Beyond T2 with three-electron density matrices: HNCHNC, (6e, 6o)

The model geometry is planar Cs, with these bond lengths in Å: C1–N1 1.26; C1–N2 1.39; C2–N2 1.18; N1–H1 1.02; C1–H2 1.10. Angles: C1–N2–C2 180°, N2–C1–N1 127°, H2–C1–N1 121°, H1–N1–C1 112°. Dihedral: N2–C1–N1–H1 0°. H is the Coulomb Hamiltonian of 6 electrons in the 6 natural orbitals of a ¹A′ CASSCF/cc-pVDZ solution, with 11 inner orbitals (9 a′, 2 a″) kept full. This finite model is defined by its integrals in double precision, and its lower bounds say nothing about the continuum.

Orbitals (Cs labels; main atomic weights):
1 (a′): σ(C2–N2); N2 2p 38%, C2 2s 24%, N2 2s 19%
2 (a′): on C2; C2 2s 54%, C2 2p 43%
3 (a′): in-plane π(C2–N2); N2 2p 65%, C2 2p 34%
4 (a′): in-plane π*(C2–N2); C2 2p 64%, N2 2p 33%
5 (a″): π*(C2–N2); C2 2p 67%, N2 2p 19%, non-valence 12%
6 (a′): σ*(C2–N2); C2 2p 37%, N2 2s 27%, C2 2s 19%

The determinant Φ with occupations |222000⟩ lies at −185.7531 hartree. E is H's lowest singlet eigenvalue, in millihartree (mEh) from there, and −E will be called the correlation energy. How much of the gap that the two-electron conditions leave do the four three-electron conditions close, and which of them matter?

Energy bounds are rounded outwards (lower ones down, upper ones up). The gaps and percentages that follow come from the printed numbers.

⟨H⟩ is linear in the one- and two-electron density matrices (the moments), so its minimum under conditions that every state obeys is a lower bound, here certified in interval arithmetic. The minimizing moments are called the optimum. With annihilators a, occupations n = a†a and their total N, ⟨B†B⟩ ≥ 0 for any linear combination B of monomials aa (D), a†a† (Q) or a†a (G). For aaa (T1) or a†aa (T2), the three-electron terms cancel in ⟨B†B + BB†⟩ ≥ 0. The moments are spin-invariant, and obey the sum rules ⟨X(N − 6)⟩ = ⟨XS_z⟩ = 0 for X = 1 or a†a.

Full CI (100 ¹A′ functions) gives a state Ψ with the leading weights |222000⟩ 0.956, |220200⟩ 0.018, |202020⟩ 0.012, |121101⟩ 0.0059, |202200⟩ 0.0020, |211101⟩ 0.0020. Ψ proves E ≤ −67.1821 and is numerically exact, so a lower bound's gap to that is its own slack. With two-electron moments alone:
conditions | E ≥ | gap | gap over −E | seconds
DQG | −71.88 | 4.6979 | 7.0% | 0.1
DQG+T1 | −68.338 | 1.1559 | 1.7% | 0.2
DQG+T1+T2 | −67.2535 | 0.0714 | 0.11% | 1.1

T1 and T2 each ask only that a sum of two squares be positive. With three-electron moments as further unknowns, each square can be held positive alone: ⟨B†B⟩ ≥ 0 for B of type aaa (D3) and a†a†a† (Q3), which add up to T1, and a†aa (E3) and a†a†a (F3), which add up to T2. The sum rules, now also with X = a†a†aa, tie the 20 electron triples to the 15 pairs. The unknowns grow from 237 to 1,707, and the new conditions are matrices of these sizes, by spatial symmetry.
operators | a′ | a″
D3, Q3, spin 1/2 | 45 | 25
D3, Q3, spin 3/2 | 10 | 10
E3, F3, spin 1/2 | 140 | 76
E3, F3, spin 3/2 | 55 | 35

Each line below adds some of them to DQG+T1+T2. An eigenvalue is the least value of a condition's mean square over B with coefficients of norm 1, and the last column has those below −10⁻⁵ of the conditions left out, at the optimum found. That optimum is uncertified. Its three-electron moments do not enter ⟨H⟩ and need not be unique, so one violated inequality can sometimes be mended at no cost, even where the whole condition cannot.
added | E ≥ | gap over −E | share of the DQG+T1+T2 gap closed | seconds | eigenvalues
D3 and Q3 | −67.2531 | 0.11% | 0.6% | 12 | E3 −0.0013, F3 −0.0013
E3 | −67.1923 | 0.015% | 86% | 9.5 | Q3 −0.00008, F3 −0.00016
F3 | −67.1904 | 0.012% | 88% | 8.5 | D3 −0.00009, E3 −0.00013
E3 and F3 | −67.1825 | 0.00060% | 99.4% | 12 | –
all four | −67.1825 | 0.00060% | 99.4% | 12 | –

With D3 and Q3, the optimum violates E3, for example on orbitals 3 [in-plane π(C2–N2)] and 5 [π*(C2–N2)]. For B = a†₅↓a₅↑a₃↑, B†B = n₃↑n₅↑(1−n₅↓) = n₃↑n₅↑ − n₃↑n₅↑n₅↓ has the rounded mean 0.00000 in Ψ, but −0.00010 in that optimum. T2 lets this pass, because the optimum's ⟨BB†⟩ is just large enough to make up for it. Imposing this inequality alone gives E ≥ −67.2528, closing 0.4% of the gap of that rung.

With F3, the optimum violates E3, for example on orbitals 5 [π*(C2–N2)] and 6 [σ*(C2–N2)]. For B = a†₅↓a₆↑a₅↑, B†B = n₅↑(1−n₅↓)n₆↑ = n₅↑n₆↑ − n₅↑n₅↓n₆↑ has the rounded mean 0.000000 in Ψ, but −0.000004 in that optimum. T2 lets this pass, because the optimum's ⟨BB†⟩ is about 0.000009, which makes up for it. Imposing this inequality alone gains next to nothing.

The optima can be compared with Ψ. In this selection, n with no arrow counts both spins, and S is an orbital's spin.
rounded mean of | Ψ | all four | DQG+T1+T2 | DQG
n₁ | 1.989 | 1.989 | 1.989 | 1.987
n₂ | 1.966 | 1.966 | 1.966 | 1.962
n₃ | 1.955 | 1.955 | 1.955 | 1.949
n₄ | 0.049 | 0.049 | 0.049 | 0.054
n₅ | 0.027 | 0.027 | 0.027 | 0.033
n₆ | 0.013 | 0.013 | 0.014 | 0.014
a†₄↑a†₄↓a₃↓a₃↑ | −0.133 | −0.133 | −0.133 | −0.137
a†₅↑a†₅↓a₂↓a₂↑ | −0.112 | −0.112 | −0.113 | −0.119
a†₄↑a†₄↓a₂↓a₂↑ | −0.044 | −0.044 | −0.044 | −0.051
S₃·S₄ | −0.005 | −0.005 | −0.005 | −0.003

So −67.1825 ≤ E ≤ −67.1821. The three-electron conditions close the gap to 0.0004 mEh, for 11 times the run time.